Classical Heisenberg spins on the breathing square lattice, with J₁, J₂, J₃ and J₄

The infinite breathing square lattice has sites (0,0), (3,0), (0,3), (3,3), repeated with periods (7,0) and (0,7), with metric R² = x² + y². Each site has a classical unit vector S in three dimensions, and H = Σ J Sᵢ·Sⱼ, counting each pair once, with couplings labelled by symmetry class.

class | R² | example | pairs per site
1 | 9 | (0,0) to (3,0) | 1
2 | 16 | (−4,0) to (0,0) | 1
3 | 18 | (0,0) to (3,3) | 1/2
4 | 25 | (−4,0) to (0,3) | 1

Bound the ground-state energy per site, E₀, for (J₁, J₂, J₃, J₄) = (−10, −1, 6, 2), (10, −9, 4, −8), (4, 2, −2, 1) and (3, 1, 1, 1).

Upper bounds given as decimals are rounded up. Gaps come from the printed bounds.

The Luttinger–Tisza method relaxes |S| = 1 on every site to ⟨|S|²⟩ = 1 on average. The energy is then a quadratic form in Fourier modes, so E₀ ≥ min λ(k), where λ is the lowest eigenvalue of Λ = ½ Σ J e^(ik·r), summed over the separations r from one sublattice to another. Here k·r = ux + vy, and the sublattices are those of (0,0), (0,3), (3,0) and (3,3). The nonzero upper entries are
Λ₁₂ = Λ₃₄ = (1/2)J₁ e^(3iv) + (1/2)J₂ e^(−4iv)
Λ₁₃ = Λ₂₄ = (1/2)J₁ e^(3iu) + (1/2)J₂ e^(−4iu)
Λ₁₄ = (1/2)J₃ e^(i(3u+3v)) + (1/2)J₄(e^(i(3u−4v)) + e^(i(−4u+3v)))
Λ₂₃ = (1/2)J₃ e^(i(3u−3v)) + (1/2)J₄(e^(i(3u+4v)) + e^(i(−4u−3v)))

Symmetric points of the zone, with some exact eigenvalues, are:
k₁ = (0°, 0°): (−J₃ − 2J₄)/2 (×2), (J₃ + 2J₄ − 2J₁ − 2J₂)/2, (2J₁ + 2J₂ + J₃ + 2J₄)/2
k₂ = (25.7°, 0°): (−2J₂ − J₃)/2, (J₃ − 2J₁)/2, (2J₂ − J₃)/2, (2J₁ + J₃)/2
k₃ = (25.7°, 25.7°): (2J₁ − 2J₂ + J₃ − 2J₄)/2, (2J₂ + J₃ − 2J₁ − 2J₄)/2, (2J₄ − J₃)/2 (×2)

For (−10, −1, 6, 2), in terms of each class's mean C = ⟨Sᵢ·Sⱼ⟩, the energy per site is E = −10C₁ − C₂ + 3C₃ + 2C₄ ≥ −16. A squared sum of the spins a, b, c, … of a cluster is never negative, and averaging it over the cluster's symmetry images constrains these means. Brackets give the classes of its pairs.
On the right triangle a (−4,0), b (0,0), c (0,3) [bc in class 1; ab in 2; ac in 4], ⟨|a − b + 2c|²⟩ = 6 − 4C₁ − 2C₂ + 4C₄, so L₁ = 3 − 2C₁ − C₂ + 2C₄ ≥ 0.
On the square a (0,0), b (3,0), c (0,3), d (3,3) [ab, ac, bd, cd in 1; ad, bc in 3], ⟨|a − b − c + d|²⟩ = 4 − 8C₁ + 4C₃, so L₂ = 1 − 2C₁ + C₃ ≥ 0. So E + 8 = L₁ + 3L₂ + 2(1 − C₁) ≥ 0.
In floating point, λ = −6, −7, −8 at the symmetric points. The least found is −8, at k₃.
Coplanar spins at azimuth k·r + φ on the site at r (one φ for each sublattice), with k = (25.7°, 25.7°), φ = (0°, −77.1°, −77.1°, −154.3°), all at polar angle 90° (as whenever none is given), have C = (0.999999, −0.999999, 0.999999, −0.999999) and E ≤ −7.9999. So −8 ≤ E₀ ≤ −7.9999. Relative to the size of the upper bound, the gaps were 100.003% (bonds) and 0.0013% (squares, at the level of rounding). The lower bound used only ⟨|S|²⟩ = 1, so it holds for every mode. The uniform mode has eigenvalue −6, so at magnetization M, E ≥ −8 + 2M², and a field h ≥ 4, which adds −hM, saturates the spins.

For (10, −9, 4, −8), E = 10C₁ − 9C₂ + 2C₃ − 8C₄ ≥ −29.
On the rectangle a (−4,0), b (0,0), c (−4,3), d (0,3) [ac, bd in 1; ab, cd in 2; ad, bc in 4], ⟨|b + d − a − c|²⟩ = 4 + 4C₁ − 4C₂ − 4C₄, so L₃ = 1 + C₁ − C₂ − C₄ ≥ 0.
On the sites of L₂, ⟨|a + b + c + d|²⟩ = 4 + 8C₁ + 4C₃, so L₄ = 1 + 2C₁ + C₃ ≥ 0. So E + 11 = 8L₃ + L₄ + (1 − C₂) + (1 + C₃) ≥ 0.
Here λ = −7, −11, −10 at the symmetric points. The least found is −11, at k₂.
Nearly collinear spins with k = (0°, 25.7°), φ = (0°, 102.9°, 0°, 102.9°) have C = (0, 1.0000, −1, −0.0000008) and E ≤ −10.9999. So −11 ≤ E₀ ≤ −10.9999. The gaps were 164% (bonds) and 0.00091% (squares, at the level of rounding).

For (4, 2, −2, 1), E = 4C₁ + 2C₂ − C₃ + C₄ ≥ −8.
On the sites of L₁, ⟨|a + 2b + c|²⟩ = 6 + 4C₁ + 4C₂ + 2C₄, so L₅ = 3 + 2C₁ + 2C₂ + C₄ ≥ 0. So E + 6 = L₅ + 2(1 + C₁) + (1 − C₃) ≥ 0.
Here λ = −6, −5, −4 at the symmetric points. The least found is −6, at k₁.
Collinear spins with k = (0°, 0°), φ = (0°, 180°, 180°, 0°) have C = (−1, −1, 1, 1) and E = −6. So E₀ = −6. The gaps were 33% (bonds) and 0 (squares).

For (3, 1, 1, 1), E = 3C₁ + C₂ + (1/2)C₃ + C₄ ≥ −11/2.
On the sites of L₃, ⟨|a + b + c + d|²⟩ = 4 + 4C₁ + 4C₂ + 4C₄, so L₆ = 1 + C₁ + C₂ + C₄ ≥ 0. So E + 5/2 = (1/2)L₄ + L₆ + (1 + C₁) ≥ 0.
Here λ = −5/2, −5/2, −5/2 at the symmetric points. The least found is −5/2, at every k sampled.
Collinear spins with k = (0°, 0°), φ = (0°, 180°, 180°, 0°) have C = (−1, −1, 1, 1) and E = −5/2. So E₀ = −5/2. The gaps were 120% (bonds) and 0 (squares).